Sum-rule bounds on the π polarizability of 1,2,3-triazine

1,2,3-Triazine, C₃H₃N₃, is the planar ring N–N–N–CH–CH–CH, numbered 1 to 6 in that order. The ring atoms lie on a circle in the yz plane, with z pointing from its centre to N2 and numbers increasing from +z towards +y, and outside bonds are radial. Its bonds, and their symmetric copies, are N1–N2 = 1.32, N3–C4 = 1.33, C4–C5 = 1.39 and C–H = 1.09 Å. Ĥ is the Coulomb Hamiltonian of 6 π electrons (36 more are frozen) in 6 orbitals: π₁² π₂² π₃² of Hartree–Fock (RHF) in cc-pVDZ, and the 3 virtual π combinations closest to the STO-3G space. Its rounded integrals define a finite-basis problem, not the continuum one. Energies are in Eh, with totals counted from E(RHF) = −278.631 Eh. The Fock levels are π₁ −0.613 (27% on N2), π₂ −0.435 (30% each on N1 and N3), π₃ −0.414 (41% on C5), π₄ 0.152 (38% on N2), π₅ 0.172 (30% each on C4 and C6) and π₆ 0.396 (22% on C5). Percentages are uncertified weights of orbitals on atoms and, below, of vectors in excitations i → a of the RHF determinant (only the largest are listed).

ψ is the lowest of 95 ¹A₁ states (in C₂v). An excited state n, at ω above it, has strength s = |⟨n|Z|ψ⟩|², where Z sums the electrons' coordinates. Bound α_zz = 2Σs/ω, and likewise α_yy, in atomic units, from the sums m_k = Σsωᵏ, which are expectation values in ψ, and a sharp floor under ω. Bounds are rounded outwards. Widths are taken from the printed bounds; other table entries, intermediate steps and diagnostics use unrounded values.

Z takes ψ into 94 excited ¹A₁ states, as 46% π₃ → π₄ and 43% π₂ → π₅. The lowest (30% π₃ → π₄) has ω ≥ Δ = 0.346. Both ψ and Δ come from an untimed diagonalization, and are then verified. The sums are m₀ = 3.97285, m₁ = 1.79181, m₂ = 0.834103 and m₃ = 0.409845. Putting every ω at Δ gives Unsöld's α_zz ≤ 2m₀/Δ = 7.9457/0.346 ≈ 23.0. The mean is a₁ = m₁/m₀ = 0.45101, so by convexity α_zz ≥ 7.9457/0.45101 ≈ 17.61. With the variance b₁² = m₂/m₀ − a₁² ≈ 0.00654, the worst case is a 2×2 matrix with elements a₁, b₁ and a* that has one level at Δ. That needs a* = 0.346 + 0.00654/(0.45101 − 0.346) ≈ 0.4083, so α_zz ≤ 7.9457/(0.45101 − 0.00654/0.4083) ≈ 18.27. From m₃ the true element is a₂ ≈ 0.8447, and 7.9457/(0.45101 − 0.00654/0.8447) ≈ 17.925 is a lower bound again. In general the sums through m_2k fix k Lanczos steps, and α_zz = 2m₀/(a₁ − b₁²/(a₂ − b₂²/…)). As the derivatives of 1/ω alternate in sign, this is too low when cut off after a_k (Gauss), and too high when closed by the a* that puts a pole at Δ (Radau):
k | a_k | b_k | a* | α_zz ≥ | ≤ | width/middle
1 | 0.4510 | 0.08086 | 0.4083 | 17.61 | 18.27 | 3.7%
2 | 0.8447 | 0.2687 | 0.5115 | 17.925 | 17.989 | 0.36%
3 | 0.9282 | 0.4346 | 0.7992 | 17.956 | 17.970 | 0.078%
4 | 1.173 | 0.4492 | 0.8858 | 17.9643 | 17.9668 | 0.014%

The 4 steps take 0.4 ms. At k = 2, Gauss puts the rounded strengths 3.824 at 0.435 and 0.149 at 0.861, and Radau 0.557 at 0.346, 3.352 at 0.458 and 0.065 at 1.003. The uncertified spectrum's main lines are 0.240 at 0.347 (30% π₃ → π₄), 3.32 at 0.438 (36% π₃ → π₄) and 0.168 at 0.559 (25% π₂ π₃ → π₄ π₅). Radau's pole at Δ gives 18% of its bound, and the real level 7.7% of α_zz. The upper side has 35% of the unrounded slack. The oscillator strengths sum to 2m₁ = 3.58, against 6 active electrons.

Y takes ψ into 80 excited ¹B₂ states, as 46% π₃ → π₅ and 44% π₂ → π₄. The lowest (39% π₂ → π₄) has ω ≥ Δ = 0.235. Here m₀ = 3.891, so α_yy ≤ 7.782/0.235 ≈ 33.2, and then:
k | a_k | b_k | a* | α_yy ≥ | ≤ | width/middle
1 | 0.4524 | 0.07450 | 0.2605 | 17.20 | 18.06 | 4.9%
2 | 0.9376 | 0.1989 | 0.2934 | 17.432 | 17.472 | 0.23%
3 | 1.115 | 0.4629 | 0.4957 | 17.4413 | 17.4475 | 0.036%

By each table's last row, the difference α_zz − α_yy lies in [0.5168, 0.5255], and its sign is settled at k = 2. At a frequency ν < 0.346, 2/ω becomes 1/(ω − ν) + 1/(ω + ν). At k = 4, the ν² coefficient of α_zz lies in [95.19, 95.47], and α_zz(ν) in:
ν | k = 1 | k = 2 | k = 4
0.1 | [18.52, 19.43] | [18.91, 19.02] | [18.9714, 18.9777]
0.21 | [22.4, 25.3] | [23.28, 23.78] | [23.508, 23.569]
0.31 | [33.3, 58.7] | [36.1, 43.5] | [37.6, 40.0]